Choosing operators to bound an ionization energy: 6 electrons in 6 orbitals of the molecule C=C1C=N1 with its C1–C2 bond stretched to 1.80 Å

The molecule C₃H₃N (SMILES C=C1C=N1, with its heavy atoms numbered from the left), with its C1–C2 bond stretched from 1.30 to 1.80 Å. Bond lengths in Å: C2–C3 1.40; C3–N 1.28; C2–N 1.45. We keep 6 electrons in 6 atom-centred combinations of RHF/6-31G orbitals, and freeze the other 22. They are 1 = sp(C2→N), 2 = sp(N→C2), 3 = p(C2), 4 = p(C3), 5 = p(N), 6 = p(C1).

Let a_p and b_p remove an up and a down electron from orbital p, and E_pq = a_p†a_q + b_p†b_q. Then H = Σ h_pq E_pq + ½ Σ (pq|rs) (E_pq E_rs − δ_qr E_ps) is defined by these rounded integrals, with h_pq = h_qp and (pq|rs) = (qp|rs) = (rs|pq). Any others are set to zero. That can drop small repulsion integrals, apart from their mean field, which we add to h. With that and the rounding, this H is only a model of the active space. Energies are in millihartree.
h11 = −2381, h22 = −2587, h33 = −2152, h44 = −1852, h55 = −2349, h66 = −1472, h12 = −416, h34 = −118, h35 = −98, h36 = −26, h45 = −130, h46 = 7, h56 = −5
(11|11) = 772, (11|22) = 474, (11|33) = 603, (11|44) = 327, (11|55) = 382, (11|66) = 259, (22|22) = 869, (22|33) = 359, (22|44) = 347, (22|55) = 703, (22|66) = 180, (33|33) = 623, (33|44) = 315, (33|55) = 313, (33|66) = 273, (44|44) = 637, (44|55) = 347, (44|66) = 162, (55|55) = 746, (55|66) = 165, (66|66) = 553
(12|12) = 12, (13|13) = 54, (15|15) = 3, (23|23) = 2, (25|25) = 58, (34|34) = 3, (35|35) = 2, (36|36) = 4, (45|45) = 4
(11|12) = 14, (11|34) = −3, (11|35) = 7, (11|36) = −21, (22|34) = 3, (22|35) = 3, (22|36) = −10, (22|45) = −14, (22|56) = 7, (33|34) = −2, (33|36) = −17, (44|34) = −3, (44|35) = 3, (44|36) = −7, (44|45) = −7, (44|46) = 5, (55|12) = −12, (55|34) = 3, (55|35) = −3, (55|36) = −7, (55|45) = −11, (55|56) = 7, (66|34) = −3, (66|35) = −3, (66|36) = −10, (66|46) = 5, (66|56) = 5
(12|35) = 3, (13|15) = 6, (13|16) = −5, (13|25) = 12, (23|25) = 4, (24|25) = −2

Let E₁ be the lowest energy of this finite-basis H for 6 electrons with total spin 0 (sector 1), and E₂ that for 5 electrons with total spin 1/2 (sector 2), in the same orbitals. To bound E₂ − E₁ we need both energies from both sides. ⟨H⟩ is linear in the moments γ_pq = ⟨E_pq⟩ and Γ(pq|rs) = ⟨E_pq E_rs⟩ − δ_qr γ_ps, the spin-free one- and two-electron reduced density matrices (RDMs). As H is real, we can take the state to be real, with γ_pq = γ_qp and Γ(pq|rs) = Γ(rs|pq) = Γ(qp|sr). Minimizing ⟨H⟩ over all values of the moments that meet a chosen set of necessary conditions is a semidefinite program, and gives a lower bound (the variational 2-RDM method, or bootstrap).

Our operators are the excitations E_pq, the triplet excitations M_pq = √6 b_p†a_q, the singlet pairs S_pq = b_q a_p + b_p a_q, the triplet pairs T_pq = √6 a_q a_p, the hole pairs S† and T†, and c_p = √2 a_p and c†. The square roots only clear fractions. Averaging a state over all directions of its spin leaves γ and Γ unchanged, so we always do so, for trial states too. Then γ and Γ determine the averages of our operators' products. Normal ordering gives
⟨E_pq†E_rs⟩ = δ_pr γ_qs + Γ(qp|rs)
⟨M_pq†M_rs⟩ = 3δ_pr γ_qs − Γ(qp|rs) − 2Γ(qs|rp)
⟨S_pq†S_rs⟩ = Γ(pr|qs) + Γ(ps|qr)
For holes, add 2δ_pq w_rs + 2δ_rs w_pq − δ_ps w_rq − δ_rq w_ps to each Γ(pq|rs), where w = δ − γ.

The N-representability conditions that we impose are:
- Sum rules, two for the number of electrons and one for the total spin: in sector 1, Σ γ_pp = 6, Σ_r Γ(pq|rr) = 5γ_pq and Σ_r Γ(pr|rq) = −γ_pq, and in sector 2, Σ γ_pp = 5, Σ_r Γ(pq|rr) = 4γ_pq and Σ Γ(pq|qp) = −4.
- Box bounds: 0 ≤ γ_pp ≤ 2, 0 ≤ Γ(pp|qq) ≤ 4, and any other γ is within ±1 and Γ within ±2.
- ⟨A†A⟩ ≥ 0 for each single operator A above.
- The square O†O has ⟨O†O⟩ ≥ 0 for every real combination O of the operators in a chosen basis, so that their moment matrix ⟨A†B⟩ is positive semidefinite. It has a block for each type of operator, and the constant 1 counts as type E. Complete blocks give the P (S, T), Q (S†, T†) and G (E, M) conditions.

This H is small enough to diagonalize, so we do that first. To make a trial state for each sector, we take the main kets of its exact lowest state, and optimize and round their amplitudes. Each trial state, which we don't normalize, gives an upper bound. In its kets, pq creates the singlet pair a_p†b_q† + a_q†b_p†, pp creates a_p†b_p†, and a lone p creates a_p†.
ψ₁ = 20|12 36 45⟩ + 19|22 36 45⟩ + 17|12 45 66⟩ + 15|12 36 55⟩ + 15|22 45 66⟩ + 14|11 36 45⟩ + 13|11 45 66⟩ + 13|22 36 44⟩ + 12|11 36 55⟩ + 12|12 55 66⟩ − 12|22 33 56⟩ + 12|22 36 55⟩ + 11|11 55 66⟩ + 11|12 36 44⟩ − 11|22 33 46⟩ − 10|12 33 56⟩ + 10|12 35 66⟩ + 10|12 44 66⟩ + 10|22 34 66⟩ + 10|22 35 66⟩ + 10|22 44 66⟩ + 9|22 55 66⟩ − 8|12 33 46⟩ + 8|12 34 66⟩ − 6|11 33 56⟩ + 6|11 35 66⟩ + 6|11 36 44⟩ + 6|11 44 66⟩ + 6|12 33 45⟩ + 6|22 33 45⟩ + 5|22 33 66⟩ + 4|11 33 45⟩ − 4|11 33 46⟩ + 4|11 34 66⟩ + 4|12 33 55⟩ + 4|22 33 44⟩ + 4|22 33 55⟩ + 3|11 33 55⟩ + 3|12 33 44⟩ + 3|12 33 66⟩ − 3|12 44 56⟩ − 2|11 34 56⟩ − 2|11 44 56⟩ − 2|12 34 56⟩ − 2|22 34 56⟩ − 2|22 44 56⟩
Its energy is U₁ ≈ −8659.133, and its correlation energy, counted from the determinant of its most occupied natural orbitals, is 97. The orbitals hold 0.86, 1.14, 0.92, 0.85, 0.98 and 1.26 electrons, each rounded separately.

ψ₂ = 50|12 45 6⟩ + 43|12 35 6⟩ + 41|11 45 6⟩ + 41|22 35 6⟩ + 41|22 45 6⟩ + 40|22 34 6⟩ + 38|11 55 6⟩ + 38|12 55 6⟩ + 34|12 34 6⟩ + 30|12 44 6⟩ + 29|11 35 6⟩ + 29|22 44 6⟩ + 27|22 33 6⟩ + 27|22 55 6⟩ + 20|11 44 6⟩ + 19|11 34 6⟩ + 19|12 33 6⟩ + 15|12 45 3⟩ + 14|22 45 3⟩ + 12|11 45 3⟩ + 12|12 55 3⟩ + 11|11 55 3⟩ − 11|12 33 5⟩ − 11|22 33 4⟩ − 11|22 33 5⟩ + 10|11 33 6⟩ + 10|22 44 3⟩ + 9|12 44 3⟩ + 9|22 55 3⟩ − 8|12 33 4⟩ − 7|11 33 5⟩ + 6|11 44 3⟩ − 4|11 33 4⟩ + 3|13 25 6⟩
Its energy is U₂ ≈ −8390.035, and its correlation energy, counted from the determinant of its most occupied natural orbitals, is 65. The orbitals hold 0.90, 1.10, 0.55, 0.68, 0.84 and 0.94 electrons, each rounded separately. We also solve each sector with complete blocks beforehand, and use those bounds and the exact energies to decide when to stop.

Each sector's gap is its U minus its lower bound, a gain is a rise of that bound, and the window on E₂ − E₁ is the sum of the two gaps. We use one basis for both sectors. We start from 36 operators, and add 17 by a quick search in sector 1 that, after each solve, takes the candidate with the highest estimated gain per operator. That gives this basis:
Complete blocks: S, T
Block E: E11, E21, E22, E33, E36, E55, E66
Block M: M16, M26
Block S†: S12†, S22†, S33†, S34†, S35†, S44†, S45†, S55†
The bounds are then −8851.8 and −8568.5.

At each step we look for single operators or groups of up to three that would rule out either sector's minimizer, and shortlist them by cheap estimates that use the trial states. We try each candidate by solving both sectors again, and keep the one that narrows the window most per operator. Those that we show or work through are picked afterwards: the winner, the best for each sector alone, and a sample that favours the better ones. We give each with the lowest eigenvalue that its block would have at each sector's minimizer. It can gain only where that is negative. Choices are made before rounding, and ties or very near ties are broken arbitrarily. Gains, losses and computed bounds follow from the rounded gaps, so a very small gain or loss shows as zero. Moments, matrix entries, weights and other diagnostics are each rounded from unrounded values, so they can disagree in the last digits, or show as zero when small. Numbers are computed in floating point unless they are called proved. Proved bounds are rounded outwards, and their differences come from the printed numbers. By the minimizer we mean the optimal moments, taken near their analytic centre if they aren't unique.

The dual solution is a certificate: it writes ⟨H⟩ as the bound plus nonnegative terms, such as weighted squares. A term's slack is its value in ψ, so the slacks add up to the gap and show where the bound, or ψ, falls short. In a tight certificate, an operator's square can therefore have a large weight only if the operator nearly annihilates ψ. A certificate's split into squares isn't unique, so squares that we quote in different places can come from different splits.

Step 1. The gaps are 192.7 and 178.5. We try 26 candidates, and show 7.
Sector 1. Terms with most slack, taking at most one from each block: the square of E22 + 0.77 E55 − 0.55 E21 − 0.54 E33 + … with weight 135 has 45; the square of S13 + 0.93 S25 − 0.43 S24 + 0.29 S15 + … with weight 25 has 22.
Sector 1. The off-diagonal moments that lower the minimizer's energy most, relative to ψ₁, are γ35 = 0.54 (0.27 in ψ₁; coefficient −196 in ⟨H⟩, counting every term with this moment), Γ(13|31) = −0.68 (−0.38 in ψ₁; coefficient 54 in ⟨H⟩) and Γ(13|52) = −0.76 (−0.16 in ψ₁; coefficient 24 in ⟨H⟩).
The minimizer in sector 1 has Γ(35|66) = 0.94 (0.41 in ψ₁; coefficient −6 in ⟨H⟩), γ55 = 0.98, γ66 = 1.14, Γ(35|53) = −0.43, Γ(35|55) = 0.24, Γ(55|55) = 0.38, Γ(55|66) = 1.24 and Γ(66|66) = 0.28. For O = E35 − E66 + 0.6 E55,
⟨O†O⟩ = [γ55 + Γ(35|53)] + [γ66 + Γ(66|66)] + 0.36[γ55 + Γ(55|55)] − 2Γ(35|66) + 1.2Γ(35|55) − 1.2Γ(55|66) = 0.55 + 1.42 + 0.49 − 1.88 + 0.29 − 1.49 = −0.62, against 0.73 in ψ₁.
add | eigenvalue in sector 1 | in sector 2 | gain in sector 1 | in sector 2
E12 | −0.19 | −0.084 | 32.5 | 15.9
E35 | −0.51 | −0.13 | 30.3 | 19.6
E53 | −0.36 | −0.10 | 14.4 | 7.8
S13†, S15†, S23† | −1.0 | −0.94 | 30.5 | 33.4
S13†, S15†, S25† | −0.72 | −1.0 | 22.3 | 43.2
S15†, S23†, S25† | −0.93 | −1.1 | 31.6 | 47.0
S66† | −1.0 | −0.040 | 8.4 | 0.5
We keep E35, which moves an electron from p(N) to p(C2).

Step 2. The gaps are 162.4 and 158.9. We try 26 candidates, and show 6.
Sector 2. Terms with most slack: the square of S25 + 0.55 S13 + 0.41 S15 − 0.33 S14 + … with weight 46 has 35; the square of E22 − 0.8 E21 + 0.65 E55 − 0.63 E33 + … with weight 137 has 21; the square of T46 + 0.64 T36 − 0.46 T56 − 0.12 T34 + … with weight 17 has 20.
The minimizer in sector 1 has Γ(11|22) = 0.883 (0.58 in ψ₁), Γ(11|12) = 0.522 (0.40 in ψ₁; coefficient 28 in ⟨H⟩), γ11 = 0.921, γ12 = 0.954, γ22 = 1.139, Γ(11|11) = 0.348, Γ(12|21) = 0.703, Γ(12|22) = 0.579 and Γ(22|22) = 0.46. For O = E11 − 0.7 E12 − 0.3 E22,
⟨O†O⟩ = [γ11 + Γ(11|11)] + 0.49[γ22 + Γ(12|21)] + 0.09[γ22 + Γ(22|22)] − 1.4[γ12 + Γ(11|12)] − 0.6Γ(11|22) + 0.42Γ(12|22) = 1.269 + 0.903 + 0.144 − 2.066 − 0.530 + 0.243 = −0.037, against 0.12 in ψ₁.
add | eigenvalue 1 | eigenvalue 2 | gain 1 | gain 2
1 | −0.031 | −0.076 | 1.9 | 10.9
E12 | −0.17 | −0.057 | 25.5 | 11.0
E32, E42, E51 | −0.74 | −1.2 | 15.7 | 52.0
E44 | −0.21 | −0.30 | 1.9 | 10.9
S11† | −0.29 | −0.44 | 6.3 | 5.2
S46† | −0.42 | −0.56 | 7.1 | 12.8
We keep E12, which moves an electron from sp(N→C2) to sp(C2→N). The operator E12 − 1.2 E11 takes an electron from the antibonding combination of sp(N→C2) and sp(C2→N), φ2 − 1.2φ1 (where φ_p is orbital p), which holds only 0.03 electrons. So its square averages to only 0.091 in ψ₁, against 1.7 for E12 alone. The new certificate in sector 1 has E12 in the square of E22 − 0.87 E11 − 0.76 E21 + 0.55 E12 + …, with weight 109.

Step 3. The gaps are 136.9 and 147.9. We try 26 candidates, and show 10.
Sector 2. Slack in each block or other part of the certificate, leaving out any that rounds to zero: single operators 24, E 13, S 64, S† 11, T 36.
The minimizer in sector 1 has Γ(13|52) = −0.68 (−0.16 in ψ₁; coefficient 24 in ⟨H⟩), Γ(13|42) = −0.51 (−0.18 in ψ₁; coefficient 0 in ⟨H⟩), Γ(13|31) = −0.74 (−0.38 in ψ₁; coefficient 54 in ⟨H⟩), γ11 = 0.87, γ22 = 1.14, Γ(24|42) = −0.63, Γ(24|52) = −0.65 and Γ(25|52) = −0.63. For O = E31 + 0.9 E52 + 0.8 E42,
⟨O†O⟩ = [γ11 + Γ(13|31)] + 0.81[γ22 + Γ(25|52)] + 0.64[γ22 + Γ(24|42)] + 1.8Γ(13|52) + 1.6Γ(13|42) + 1.44Γ(24|52) = 0.13 + 0.41 + 0.33 − 1.22 − 0.82 − 0.94 = −2.11, against 0.16 in ψ₁.
add | eigenvalue 1 | eigenvalue 2 | gain 1 | gain 2
E31, E42, E52 | −0.86 | −1.2 | 22.4 | 56.4
E32, E41, E52 | −0.55 | −1.2 | 11.5 | 56.0
E34 | −0.21 | −0.083 | 2.1 | 3.9
E44 | −0.49 | −0.42 | 4.7 | 18.9
E63 | −0.19 | −0.0094 | 11.1 | 1.1
E64 | −0.57 | −0.048 | 5.7 | 1.0
M32, M62 | −1.4 | 0.27 | 1.2 | 0.0
S15†, S25† | −0.28 | −0.85 | 1.5 | 32.2
S36† | −0.84 | −0.21 | 3.5 | 3.1
T36†, T46†, T56† | −0.74 | −2.0 | 3.5 | 38.5
We keep E31, E42 and E52.

Step 4. The gaps are 114.5 and 91.5. We try 29 candidates, and show 7.
The minimizer in sector 2 has Γ(11|12) = 0.35 (0.43 in ψ₂; coefficient 28 in ⟨H⟩), Γ(11|11) = 0.24 (0.33 in ψ₂), γ11 = 0.941 (0.90 in ψ₂), γ12 = 0.96 and Γ(12|21) = 0.58. For O = E11 + 0.7 E21 − 1.6,
⟨O†O⟩ = [γ11 + Γ(11|11)] + 0.49[γ11 + Γ(12|21)] + 2.56 + 1.4Γ(11|12) − 3.2γ11 − 2.24γ12 = 1.181 + 0.745 + 2.560 + 0.490 − 3.011 − 2.150 = −0.185, against 0.058 in ψ₂.
add | eigenvalue 1 | eigenvalue 2 | gain 1 | gain 2
1 | −0.062 | −0.11 | 10.8 | 15.9
E13, E23 | −0.51 | −0.21 | 10.5 | 4.0
E44 | −0.68 | −0.48 | 10.8 | 15.9
E51 | −0.000006 | −0.12 | 0.0 | 2.1
E63 | −0.25 | −0.024 | 12.1 | 2.5
E64 | −0.41 | −0.033 | 2.5 | 1.0
M14, M24 | −1.2 | −1.0 | 20.0 | 16.0
We keep the constant.

Step 5. The gaps are 103.7 and 75.6. We try 29 candidates, and show 10.
Sector 1. Slack by part: single operators 4, E 36, M 2, S 43, S† 9, T 10.
Sector 1. Terms with most slack: the square of E22 + 0.91 E55 − 0.74 E66 − 1.11 + … with weight 69 has 17; the square of S46 + 0.84 S11 − 0.77 S66 − 0.48 S12 + … with weight 9.3 has 10; the square of S34† + 0.98 S33† + 0.65 S35† − 0.64 S45† + … with weight 16 has 6.
The minimizer in sector 1 has Γ(16|26) = 0.40 (0.00 in ψ₁; coefficient 0 in ⟨H⟩) and Γ(16|16) = 0.18 (0.00 in ψ₁; coefficient 0 in ⟨H⟩). For A = M26, B = M61 and C = M16,
⟨A†A⟩ = 3γ66 − 2Γ(22|66) − Γ(26|62) = 1.54
⟨A†B⟩ = −3Γ(16|26) = −1.19, ⟨B†B⟩ = 3γ11 − 2Γ(11|66) − Γ(16|61) = 1.03
⟨A†C⟩ = −2Γ(12|66) − Γ(16|62) = −1.71, ⟨B†C⟩ = −3Γ(16|16) = −0.54, ⟨C†C⟩ = 3γ66 − 2Γ(11|66) − Γ(16|61) = 1.91
So O = A + 0.9B + 0.8C has ⟨O†O⟩ = −2.1, against 0.87 in ψ₁.
add | eigenvalue 1 | eigenvalue 2 | gain 1 | gain 2
E13 | −0.15 | −0.047 | 4.0 | 1.6
E46 | −0.10 | −0.043 | 0.7 | 1.3
E53 | −0.11 | −0.090 | 3.7 | 7.1
E54 | −0.077 | −0.035 | 2.4 | 3.3
E63 | −0.15 | −0.021 | 10.3 | 1.8
E65 | −0.10 | −0.10 | 1.2 | 2.1
M61 | −0.85 | 0.77 | 1.8 | 0.0
S36† | −1.1 | −0.39 | 2.2 | 3.6
S36†, S56†, S66† | −1.8 | −0.74 | 17.5 | 7.1
S46† | −0.35 | −0.34 | 3.8 | 5.6
We keep E63, which moves an electron from p(C2) to p(C1). The new certificate in sector 1 has E63 in the square of E66 − 0.3 E33 − 0.28 E63 − 0.75 + …, with weight 102, and its cross terms with E63 supply −15 of the coefficient −52 of γ36 in ⟨H⟩.

Step 6. The gaps are 93.4 and 73.8. We try 30 candidates, and show 7.
The minimizer in sector 2 has Γ(16|62) = −0.81 (−0.45 in ψ₂; coefficient 0 in ⟨H⟩), Γ(26|62) = −0.85 (−0.51 in ψ₂; coefficient 0 in ⟨H⟩), Γ(16|61) = −0.76 (−0.42 in ψ₂; coefficient 0 in ⟨H⟩) and γ66 = 0.85. For O = E26 + 0.9 E16,
⟨O†O⟩ = [γ66 + Γ(26|62)] + 0.81[γ66 + Γ(16|61)] + 1.8Γ(16|62) = 0.00 + 0.07 − 1.46 = −1.39, against 0.02 in ψ₂.
add | eigenvalue 1 | eigenvalue 2 | gain 1 | gain 2
E13 | −0.13 | −0.048 | 3.3 | 1.6
E16, E26 | −0.32 | −0.78 | 2.4 | 6.1
E53 | −0.13 | −0.094 | 3.8 | 7.2
M32, M62 | −2.8 | 0.44 | 2.2 | 0.0
M62 | −1.5 | 0.81 | 2.0 | 0.0
S11† | −0.40 | −0.41 | 5.7 | 5.2
S46† | −0.30 | −0.33 | 3.1 | 4.9
We keep E53, which moves an electron from p(C2) to p(N). The operator E53 − 0.8 E55 takes an electron from the antibonding combination of p(C2) and p(N), φ3 − 0.8φ5, which holds only 0.09 electrons. So its square averages to only 0.14 in ψ₂, against 0.75 for E53 alone.

Step 7. The gaps are 89.6 and 66.6. We try 29 candidates, and show 8.
The minimizer in sector 1 has Γ(16|26) = 0.51 (0.00 in ψ₁; coefficient 0 in ⟨H⟩) and Γ(26|26) = 0.43 (0.00 in ψ₁; coefficient 0 in ⟨H⟩). For A = S66†, B = S22† and C = S12†,
⟨A†A⟩ = 4 − 4γ66 + 2Γ(66|66) = 0
⟨A†B⟩ = 2Γ(26|26) = 0.86, ⟨B†B⟩ = 4 − 4γ22 + 2Γ(22|22) = 0.61
⟨A†C⟩ = 2Γ(16|26) = 1.01, ⟨B†C⟩ = −2γ12 + 2Γ(12|22) = −0.74, ⟨C†C⟩ = 2 − γ11 − γ22 + Γ(11|22) + Γ(12|21) = 1.33
So O = A − 0.7B − 0.6C has ⟨O†O⟩ = −2.3, against 0.12 in ψ₁.
add | eigenvalue 1 | eigenvalue 2 | gain 1 | gain 2
E45 | −0.10 | −0.046 | 4.4 | 5.4
E46 | −0.085 | −0.036 | 0.5 | 1.0
E54 | −0.031 | −0.018 | 1.2 | 2.9
E65 | −0.14 | −0.13 | 4.7 | 1.9
S11† | −0.40 | −0.42 | 6.1 | 5.6
S46† | −0.24 | −0.32 | 2.3 | 3.7
S56† | −0.45 | −0.33 | 2.4 | 4.6
S66† | −1.3 | −0.024 | 3.0 | 0.2
We keep S11†, which puts a singlet pair into sp(C2→N). The operator S11† + 1.2 S12† puts an electron into the bonding combination of sp(C2→N) and sp(N→C2), φ1 + 1.2φ2, which already holds 1.97 electrons. So its square averages to only 0.084 in ψ₁, against 1.1 for S11† alone. The new certificate in sector 1 has S11† in the square of S34† + 0.85 S33† + 0.77 S35† + 0.31 S11† + 0.22 S12† + …, with weight 15, and its cross terms with S11† supply 15 of the coefficient 54 of Γ(13|13) in ⟨H⟩.

Step 8. The gaps are 83.5 and 61.0. We try 29 candidates, and show 7.
Sector 1. Off the diagonal, the energy is lowered most by γ34 = 0.46 (0.34 in ψ₁; coefficient −236 in ⟨H⟩), Γ(13|31) = −0.55 (−0.38 in ψ₁; coefficient 54 in ⟨H⟩) and Γ(25|52) = −0.65 (−0.53 in ψ₁; coefficient 58 in ⟨H⟩).
Sector 2. Terms with most slack: the square of S44 + 0.8 S33 + 0.56 S55 − 0.55 S45 + … with weight 30 has 9; the square of E66 − 0.86 E22 − 0.74 E55 + 1.13 + … with weight 73 has 7; the square of S44† + 0.97 S45† + 0.4 S34† − 0.34 S35† + … with weight 27 has 4.3.
The minimizer in sector 2 has Γ(24|26) = 0.12 (0.00 in ψ₂; coefficient 0 in ⟨H⟩) and Γ(14|26) = 0.15 (0.00 in ψ₂; coefficient 0 in ⟨H⟩). For A = S12†, B = S22†, C = S11† and D = S46†,
⟨A†A⟩ = 2 − γ11 − γ22 + Γ(11|22) + Γ(12|21) = 1.25
⟨A†B⟩ = −2γ12 + 2Γ(12|22) = −0.85, ⟨B†B⟩ = 4 − 4γ22 + 2Γ(22|22) = 0.65
⟨A†C⟩ = −2γ12 + 2Γ(11|12) = −1.08, ⟨B†C⟩ = 2Γ(12|12) = 0.67, ⟨C†C⟩ = 4 − 4γ11 + 2Γ(11|11) = 1.00
⟨A†D⟩ = Γ(14|26) + Γ(16|24) = 0.29, ⟨B†D⟩ = 2Γ(24|26) = 0.25, ⟨C†D⟩ = 2Γ(14|16) = 0.18, ⟨D†D⟩ = 2 − γ44 − γ66 + Γ(44|66) + Γ(46|64) = 0.78
So O = A + 0.7B + 0.6C − 0.6D has ⟨O†O⟩ = −0.40, against 0.26 in ψ₂.
add | eigenvalue 1 | eigenvalue 2 | gain 1 | gain 2
E16 | −0.0019 | −0.19 | 0.0 | 0.8
E32 | −0.081 | −0.017 | 0.5 | 0.6
E34 | −0.027 | −0.057 | 2.1 | 5.0
E45 | −0.10 | −0.028 | 4.1 | 5.4
E51 | −0.0013 | −0.086 | 0.0 | 1.0
E56 | −0.17 | −0.12 | 4.9 | 4.7
S46† | −0.23 | −0.33 | 2.2 | 3.2
We keep E56, which moves an electron from p(C1) to p(N).

Step 9. The gaps are 78.6 and 56.3. We try 28 candidates, and show 8.
Sector 2. Slack by part: single operators 2, E 13, S 26, S† 7, T 8.
The minimizer in sector 1 has Γ(16|26) = 0.44 (0.00 in ψ₁; coefficient 0 in ⟨H⟩) and Γ(13|26) = 0.58 (0.00 in ψ₁; coefficient 0 in ⟨H⟩). For A = M62, B = M16 and C = M32,
⟨A†A⟩ = 3γ22 − 2Γ(22|66) − Γ(26|62) = 1.33
⟨A†B⟩ = −3Γ(16|26) = −1.32, ⟨B†B⟩ = 3γ66 − 2Γ(11|66) − Γ(16|61) = 2.00
⟨A†C⟩ = −2Γ(22|36) − Γ(23|62) = −1.20, ⟨B†C⟩ = −2Γ(13|26) − Γ(16|23) = −1.66, ⟨C†C⟩ = 3γ22 − 2Γ(22|33) − Γ(23|32) = 2.02
So O = A + 0.9B + 0.9C has ⟨O†O⟩ = −2.6, against 2.2 in ψ₁.
add | eigenvalue 1 | eigenvalue 2 | gain 1 | gain 2
E34 | −0.044 | −0.052 | 2.4 | 6.2
E41 | −0.10 | −0.071 | 0.9 | 1.0
E45 | −0.13 | −0.032 | 4.6 | 5.3
M11, M22 | −0.21 | −0.10 | 8.0 | 4.4
M32, M62 | −2.5 | 0.20 | 1.6 | 0.0
M61 | −1.2 | 0.75 | 1.8 | 0.0
S36† | −1.2 | −0.42 | 2.8 | 1.1
S66† | −1.3 | −0.026 | 4.3 | 0.2
We keep E45, which moves an electron from p(N) to p(C3).

Step 10. The gaps are 74.0 and 51.0. We try 27 candidates, and show 8.
Sector 2. Off the diagonal, the energy is lowered most by Γ(13|31) = −0.41 (−0.23 in ψ₂; coefficient 54 in ⟨H⟩), γ34 = 0.59 (0.54 in ψ₂; coefficient −236 in ⟨H⟩), Γ(25|52) = −0.59 (−0.44 in ψ₂; coefficient 58 in ⟨H⟩) and γ36 = 0.34 (0.21 in ψ₂; coefficient −52 in ⟨H⟩).
The minimizer in sector 1 has Γ(46|64) = −0.83 (−0.53 in ψ₁; coefficient 0 in ⟨H⟩), Γ(46|65) = −0.557 (−0.44 in ψ₁; coefficient 0 in ⟨H⟩), γ66 = 1.233, Γ(36|63) = 0.53, Γ(36|64) = −0.30, Γ(36|65) = −0.42 and Γ(56|65) = −0.27. For O = E46 + 0.7 E56 + 0.3 E36,
⟨O†O⟩ = [γ66 + Γ(46|64)] + 0.49[γ66 + Γ(56|65)] + 0.09[γ66 + Γ(36|63)] + 1.4Γ(46|65) + 0.6Γ(36|64) + 0.42Γ(36|65) = 0.403 + 0.472 + 0.159 − 0.780 − 0.180 − 0.176 = −0.102, against 0.20 in ψ₁.
add | eigenvalue 1 | eigenvalue 2 | gain 1 | gain 2
E16, E26 | −0.47 | −0.87 | 1.4 | 6.0
E34 | −0.067 | −0.059 | 2.2 | 3.8
E46 | −0.35 | −0.071 | 1.9 | 1.3
E51 | −0.018 | −0.024 | 0.2 | 0.1
E54 | −0.16 | −0.026 | 4.7 | 3.6
E64 | −0.39 | −0.021 | 1.8 | 0.4
M31, M62 | −2.4 | 0.40 | 2.1 | 0.0
S36†, S66† | −2.1 | −0.47 | 9.4 | 2.5
We keep E54, which moves an electron from p(C3) to p(N). The operator E54 − 0.9 E55 takes an electron from the antibonding combination of p(C3) and p(N), φ4 − 0.9φ5, which holds only 0.10 electrons. So its square averages to only 0.25 in ψ₁, against 1.4 for E54 alone. The new certificate in sector 1 has E54 in the square of E22 + 0.85 E55 − 0.27 E54 − 2.82 + …, with weight 56.

Step 11. The gaps are 69.3 and 47.4. We try 27 candidates, and show 6.
The minimizer in sector 2 has Γ(16|61) = −0.74 (−0.42 in ψ₂; coefficient 0 in ⟨H⟩), Γ(16|25) = 0.20 (0.00 in ψ₂; coefficient 0 in ⟨H⟩), Γ(13|16) = 0.14 (0.00 in ψ₂; coefficient −10 in ⟨H⟩), γ11 = 0.91, γ22 = 1.09, γ66 = 0.84, Γ(13|31) = −0.43, Γ(13|52) = −0.35 and Γ(25|52) = −0.59. For O = E16 − 0.7 E52 − 0.6 E31,
⟨O†O⟩ = [γ66 + Γ(16|61)] + 0.49[γ22 + Γ(25|52)] + 0.36[γ11 + Γ(13|31)] − 1.4Γ(16|25) − 1.2Γ(13|16) + 0.84Γ(13|52) = 0.10 + 0.25 + 0.17 − 0.28 − 0.17 − 0.29 = −0.22, against 0.81 in ψ₂.
add | eigenvalue 1 | eigenvalue 2 | gain 1 | gain 2
E16 | −0.018 | −0.23 | 0.0 | 0.7
E34 | −0.084 | −0.027 | 4.1 | 3.7
E41 | −0.095 | −0.076 | 1.5 | 1.1
M11, M21, M66 | −0.10 | −0.40 | 2.7 | 5.9
S36†, S66† | −2.0 | −0.60 | 11.9 | 1.8
T35†, T45†, T56† | −0.61 | −0.48 | 4.1 | 4.8
We keep E34, which moves an electron from p(C3) to p(C2). The operator E34 − 0.9 E35 takes an electron from the antibonding combination of p(C3) and p(N), φ4 − 0.9φ5, which holds only 0.10 electrons. So its square averages to only 0.12 in ψ₁, against 0.61 for E34 alone. The new certificate in sector 1 has E34 in the square of E66 + 0.92 E11 − 0.37 E34 − 4.21 + …, with weight 106.

Step 12. The gaps are 65.2 and 43.7. We try 27 candidates, and show 8.
The minimizer in sector 2 has Γ(13|51) = −0.352 (−0.26 in ψ₂; coefficient 12 in ⟨H⟩), Γ(15|51) = −0.534 (−0.40 in ψ₂; coefficient 3 in ⟨H⟩), Γ(13|31) = −0.387 (−0.23 in ψ₂; coefficient 54 in ⟨H⟩), γ11 = 0.912, γ22 = 1.09, Γ(13|42) = −0.231, Γ(15|42) = −0.266 and Γ(24|42) = −0.11. For O = E51 + 0.8 E31 + 0.5 E42,
⟨O†O⟩ = [γ11 + Γ(15|51)] + 0.64[γ11 + Γ(13|31)] + 0.25[γ22 + Γ(24|42)] + 1.6Γ(13|51) + Γ(15|42) + 0.8Γ(13|42) = 0.378 + 0.336 + 0.245 − 0.563 − 0.266 − 0.185 = −0.055, against 0.16 in ψ₂.
add | eigenvalue 1 | eigenvalue 2 | gain 1 | gain 2
E16, E26 | −0.42 | −0.89 | 1.3 | 6.8
E26 | −0.10 | −0.29 | 0.4 | 0.5
E32 | −0.090 | −0.025 | 0.8 | 0.9
E41 | −0.10 | −0.085 | 1.8 | 1.1
E43 | −0.13 | −0.031 | 5.3 | 1.7
E51 | −0.013 | −0.032 | 0.2 | 0.2
E64 | −0.42 | −0.012 | 6.7 | 0.2
S46† | −0.37 | −0.25 | 3.5 | 0.8
We keep E43, which moves an electron from p(C2) to p(C3). The new certificate in sector 1 has E43 in the square of E33 − 0.7 E55 + 0.32 E43 − 1.36 + …, with weight 68, and its cross terms with E43 supply −60 of the coefficient −236 of γ34 in ⟨H⟩.

Step 13. The gaps are 59.9 and 42.0. We try 28 candidates, and show 9.
Sector 1. Terms with most slack: the square of S13 + 0.83 S25 − 0.31 S14 − 0.3 S24 + … with weight 36 has 7; the square of E66 − 0.57 E33 − 0.55 E11 − 0.74 + … with weight 66 has 6.
Sector 1. Off the diagonal, the energy is lowered most by γ34 = 0.38 (0.34 in ψ₁; coefficient −236 in ⟨H⟩), Γ(25|52) = −0.67 (−0.53 in ψ₁; coefficient 58 in ⟨H⟩) and Γ(13|31) = −0.48 (−0.38 in ψ₁; coefficient 54 in ⟨H⟩).
The minimizer in sector 1 has Γ(46|64) = −0.83 (−0.53 in ψ₁; coefficient 0 in ⟨H⟩), γ44 = 0.87, γ55 = 0.97, Γ(35|46) = −0.42 and Γ(35|53) = −0.37. For O = E64 + 0.5 E35,
⟨O†O⟩ = [γ44 + Γ(46|64)] + 0.25[γ55 + Γ(35|53)] + Γ(35|46) = 0.04 + 0.15 − 0.42 = −0.23, against 0.11 in ψ₁.
add | eigenvalue 1 | eigenvalue 2 | gain 1 | gain 2
E16 | −0.00079 | −0.17 | 0.1 | 0.3
E16, E26 | −0.31 | −0.88 | 0.9 | 8.1
E64 | −0.32 | −0.0039 | 6.3 | 0.1
M11, M22, M66 | −0.083 | −0.46 | 3.0 | 9.2
M13 | −0.029 | 0.70 | 0.8 | 0.0
M32, M62 | −2.1 | 0.39 | 1.0 | 0.0
S16†, S26† | 0 | −0.71 | 0.0 | 6.9
S36† | −1.0 | −0.24 | 1.3 | 0.7
S66† | −1.2 | −0.014 | 3.0 | 0.1
We keep E64, which moves an electron from p(C3) to p(C1). The new certificate in sector 1 has E64 in the square of E64 + 0.72 E66 + 0.41 E34 − 1.35 + …, with weight 21.

Step 14. The gaps are 53.6 and 41.9. We try 30 candidates, and show 8.
Sector 1. Slack by part: single operators 3, E 19, M 3, S 21, S† 5, T 3.
The minimizer in sector 1 has Γ(26|26) = 0.44 (0.00 in ψ₁; coefficient 0 in ⟨H⟩) and Γ(23|26) = 0.52 (0.00 in ψ₁; coefficient 0 in ⟨H⟩). For A = S66†, B = S22† and C = S36†,
⟨A†A⟩ = 4 − 4γ66 + 2Γ(66|66) = 0
⟨A†B⟩ = 2Γ(26|26) = 0.88, ⟨B†B⟩ = 4 − 4γ22 + 2Γ(22|22) = 0.54
⟨A†C⟩ = −2γ36 + 2Γ(36|66) = −0.46, ⟨B†C⟩ = 2Γ(23|26) = 1.03, ⟨C†C⟩ = 2 − γ33 − γ66 + Γ(33|66) + Γ(36|63) = 1.35
So O = A − 0.9B + 0.6C has ⟨O†O⟩ = −2.3, against 0.59 in ψ₁.
add | eigenvalue 1 | eigenvalue 2 | gain 1 | gain 2
E13, E25 | −0.040 | −0.13 | 0.7 | 3.6
E16, E26 | −0.44 | −0.89 | 1.1 | 8.1
E41 | −0.095 | −0.085 | 1.8 | 1.2
M31 | −1.2 | 0.55 | 1.4 | 0.0
M32 | −1.5 | 0.46 | 1.1 | 0.0
M32, M61, M62 | −3.3 | 0.075 | 1.4 | 0.0
S36†, S66† | −2.2 | −0.38 | 10.2 | 0.8
S56† | −0.22 | −0.36 | 1.1 | 1.8
We keep S36† and S66†. To see why S66† and S36† go together, note that S66†|12 33 45⟩ = −S36†|12 36 45⟩. These kets have amplitudes 6 and 20 in ψ₁, so they cancel in S66† + 0.3 S36†. Its square averages to 0.0018 in ψ₁, against 0.10 for S66† alone. The new certificate in sector 1 has S36† in the square of S66† + 0.34 S36† + 0.14 S33† + 0.06 S34† + …, with weight 58.

With 17 operators added, the gaps are 43.4 and 41.1. We stop here to keep the program small. Complete blocks would leave 16.53 and 7.36. This is what each of the earlier choices is now worth:
operators | loss in sector 1 if removed | in sector 2
E35 | 3.1 | 6.1
E12 | 20.5 | 16.4
E31, E42, E52 | 23.1 | 49.9
1 | 15.6 | 9.4
E63 | 4.7 | 0.2
E53 | 5.9 | 7.2
S11† | 6.2 | 5.9
E56 | 3.1 | 5.8
E45 | 14.3 | 4.7
E54 | 11.4 | 3.0
E34 | 7.4 | 2.7
E43 | 4.9 | 1.2
E64 | 6.6 | 0.1

The sum-of-squares certificate for the conditions that we chose, rounded to rational numbers and verified in exact arithmetic, proves E₁ ≥ −8702.6. These are some of its main squares:
weight | operator | slack
277 | E22 + 0.73 E55 − 0.31 E21 − 2.36 + … | 3.4
247 | E11 + 0.7 E33 + 0.46 E66 − 2.29 + … | 2.5
75 | S12 − 0.74 S11 − 0.6 S22 − 0.06 S55 + … | 1.1
27 | M26 + 0.91 M16 | 2.6
Note that S22|22 36 45⟩ = S12|12 36 45⟩. These kets have amplitudes 19 and 20 in ψ₁, so they cancel in S22 − 0.95 S12. Its square averages to 0.025 in ψ₁, against 1.1 for S22 alone.

The sum-of-squares certificate for the conditions that we chose, rounded to rational numbers and verified in exact arithmetic, proves E₂ ≥ −8431.2. These are some of its main squares:
weight | operator | slack
247 | E22 + 0.81 E55 + 0.39 E12 − 1.79 + … | 1.7
169 | E11 + 0.69 E33 + 0.48 E21 − 2.09 + … | 1.7
59 | S12 − 0.74 S11 − 0.58 S22 − 0.08 S55 + … | 0.9
45 | T15 − 0.57 T23 − 0.48 T25 + 0.16 T26 + … | 0.8

With the trial states, we have proved −8702.6 ≤ E₁ ≤ −8659.1 and −8431.2 ≤ E₂ ≤ −8390.0, and so 227.9 ≤ E₂ − E₁ ≤ 312.6. In particular, sector 1 is the lower. This holds for this rounded H, and is not a bound for the real molecule. Our earlier diagonalization gave E₂ − E₁ ≈ 271.1.